Quantum bond vibrations in a C₃₀H₁₈ skeleton with seven six-membered rings

In a Su–Schrieffer–Heeger model without Coulomb terms, 30 π electrons in all, each of spin ½, move on 30 carbon atoms, bonded along 1–2–3–4–5–6–7–8–9–10–11–12–13–14–15–16–17–18–1, 3–16, 6–15, 9–14, 11–22–21–20–19–12, 20–26–27–28–29–30–25–26, 21–23–24–25. The one-electron matrix h has −t on each of the 36 bonds, and each t is the coordinate of its own untruncated oscillator, with the potential (t − 1)²/κ and the quantum ω. In units of an unstrained bond's hopping, κ = 0.6 and ω = 0.05. Enclose the ground energy E, counted from the free oscillators' zero-point energy.

Bounds are rounded outwards (lower ones down, upper ones up), and both terms of a bond's energy are rounded so as to lower it. The tables' gaps come from the printed numbers.

At t = 1, det(x + h) = (x − 1)(x + 1)(x²⁸ − 35x²⁶ + 541x²⁴ − 4882x²² + 28653x²⁰ − 115332x¹⁸ + 327060x¹⁶ − 660592x¹⁴ + 948981x¹² − 957042x¹⁰ + 659912x⁸ − 297535x⁶ + 81384x⁴ − 11725x² + 625). The occupied Hückel levels are −2.556, −2.435, −2.195, −1.951, −1.713, −1.542, −1.461, −1.364, −1.246, −1.176, −1.000, −0.833, −0.668, −0.647, −0.338, which before rounding give −42.249. A Lewis structure that doubles 1–18, 2–3, 4–5, 6–15, 7–8, 9–10, 11–22, 12–19, 13–14, 16–17, 20–21, 23–24, 25–30, 26–27, 28–29, at t = 1.6, gives E ≤ −15·2.6 = −39.

At any geometry the electrons' energy is at least −tr|X|, with X = h − μ, and tr|X| ≤ tr(A + XA⁻¹X)/2 for every matrix A > 0. That is quadratic in the t's, so H lies above a set of softened harmonic oscillators. For μ = 0 and a diagonal A, each atom adds −A/2. A bond gains −ct², with c the mean of 1/A on its two atoms, and its ground energy is −c/(1 − κc) + (ω/2)(√(1 − κc) − 1).
A = 2.2, as in McClelland's bound, gives E ≥ −30·1.1 − 36(0.625 + 0.0037) = −55.6332. Better, take A = 2 on the 18 atoms with two bonds and 2.4 on the twelve atoms with three bonds:
nine bonds of type 2–2: c = 1/2, 1 − κc = 7/10, energy −0.7143 − 0.0041
18 bonds of type 2–3: c = 11/24, 1 − κc = 29/40, energy −0.6322 − 0.0038
nine bonds of type 3–3: c = 5/12, 1 − κc = 3/4, energy −0.5556 − 0.0034
So E ≥ −(18·2 + 12·2.4)/2 − 9·0.7184 − 18·0.636 − 9·0.559 = −55.3446.

From above, relaxing the bonds to t = 1 + κp, with p the bond order, moves the levels to −3.41, −3.25, −2.96, −2.65, −2.34, −2.12, −1.98, −1.87, −1.70, −1.56, −1.36, −1.17, −0.97, −0.93, −0.53, at an elastic cost of 7.677. From the unrounded levels, that determinant gives E ≤ −49.892, and mixing in states with one phonon and one electron–hole pair gives E ≤ −49.944 (60 ms). The unrounded levels' HOMO–LUMO gap goes from 0.676 to 1.059. The tables give upper minus lower bound relative to the upper bound's gain over Hückel, here 7.695. The choice A = |X|, with μ at the Fermi level, makes the inequality exact at one geometry. At the relaxed one its diagonal is 1.85, 1.80, 2.13, 1.79, 1.81, 2.12, 1.80, 1.79, 2.13, 1.69, 2.15, 2.14, 1.70, 2.11, 2.04, 2.11, 1.80, 1.85, 1.71, 2.10, 2.13, 1.69, 1.79, 1.79, 2.13, 2.10, 1.81, 1.85, 1.86, 1.80. The first two rows are worked above, and each later bound is a separate certificate with a full matrix A.
A | E ≥ | gap
a number | −55.6332 | 74%
by number of bonds | −55.3446 | 70%
|X| with every t ≈ 1.35 | −50.233 | 3.8%
|X| at the relaxed geometry | −50.095 | 2.0%
optimized (20 ms) | −50.094 | 1.9%

At the relaxed geometry the comparison potential touches the true one and is convex, so for classical nuclei that geometry is the global minimum (to 10⁻⁶ in energy). The optimized A leaves frequencies of 0.66 to 0.87 times ω. Against the determinant it loses 0.202, 0.60% of that in the potential's minimum and 99.40% in zero-point energy, while the phonon admixture gains 0.052. Uncertified:
bonds | Hückel p | relaxed t | mean t in the lower bound
1–2, 17–18 | 0.71 | 1.44 | 1.44
1–18 | 0.61 | 1.35 | 1.35
2–3 | 0.57 | 1.34 | 1.33
3–4 | 0.52 | 1.30 | 1.30
3–16 | 0.53 | 1.33 | 1.33
4–5 | 0.75 | 1.47 | 1.46
5–6 | 0.53 | 1.31 | 1.31
6–7 | 0.51 | 1.28 | 1.28
6–15 | 0.58 | 1.37 | 1.37
7–8 | 0.77 | 1.48 | 1.48
8–9 | 0.50 | 1.28 | 1.28
9–10 | 0.63 | 1.39 | 1.39
9–14, 20–21 | 0.49 | 1.29 | 1.29
10–11 | 0.58 | 1.35 | 1.34
11–12 | 0.47 | 1.29 | 1.29
11–22, 16–17 | 0.58 | 1.34 | 1.34
12–13, 25–30 | 0.58 | 1.35 | 1.35
12–19 | 0.57 | 1.34 | 1.34
13–14 | 0.64 | 1.40 | 1.39
14–15 | 0.47 | 1.27 | 1.27
15–16 | 0.50 | 1.29 | 1.29
19–20 | 0.65 | 1.41 | 1.41
20–26 | 0.44 | 1.25 | 1.25
21–22 | 0.64 | 1.40 | 1.40
21–23, 24–25 | 0.49 | 1.27 | 1.27
23–24 | 0.78 | 1.49 | 1.49
25–26 | 0.55 | 1.34 | 1.34
26–27 | 0.60 | 1.36 | 1.36
27–28 | 0.69 | 1.42 | 1.42
28–29 | 0.63 | 1.37 | 1.37
29–30 | 0.70 | 1.42 | 1.42

one change | range of relaxed t | E ≥, relaxed A | E ≥, optimized A | E ≤ | gap
ω = 0.03 | as above | −50.014 | −50.014 | −49.923 | 1.2%
ω = 0.3 | as above | −51.106 | −51.066 | −50.162 | 11%
ω = 0.5 | as above | −51.914 | −51.812 | −50.303 | 19%
ω = 1 | as above | −53.935 | −53.583 | −50.581 | 36%
κ = 0.1 | 1.04 to 1.08 | −43.559 | −43.558 | −43.529 | 2.3%
κ = 0.2 | 1.09 to 1.16 | −44.867 | −44.867 | −44.810 | 2.2%
κ = 0.3 | 1.13 to 1.24 | −46.174 | −46.174 | −46.092 | 2.1%
κ = 1.2 | 1.44 to 2.03 | −57.948 | −57.945 | −57.684 | 1.7%
κ = 1.5 | 1.53 to 2.31 | −61.890 | −61.886 | −61.578 | 1.6%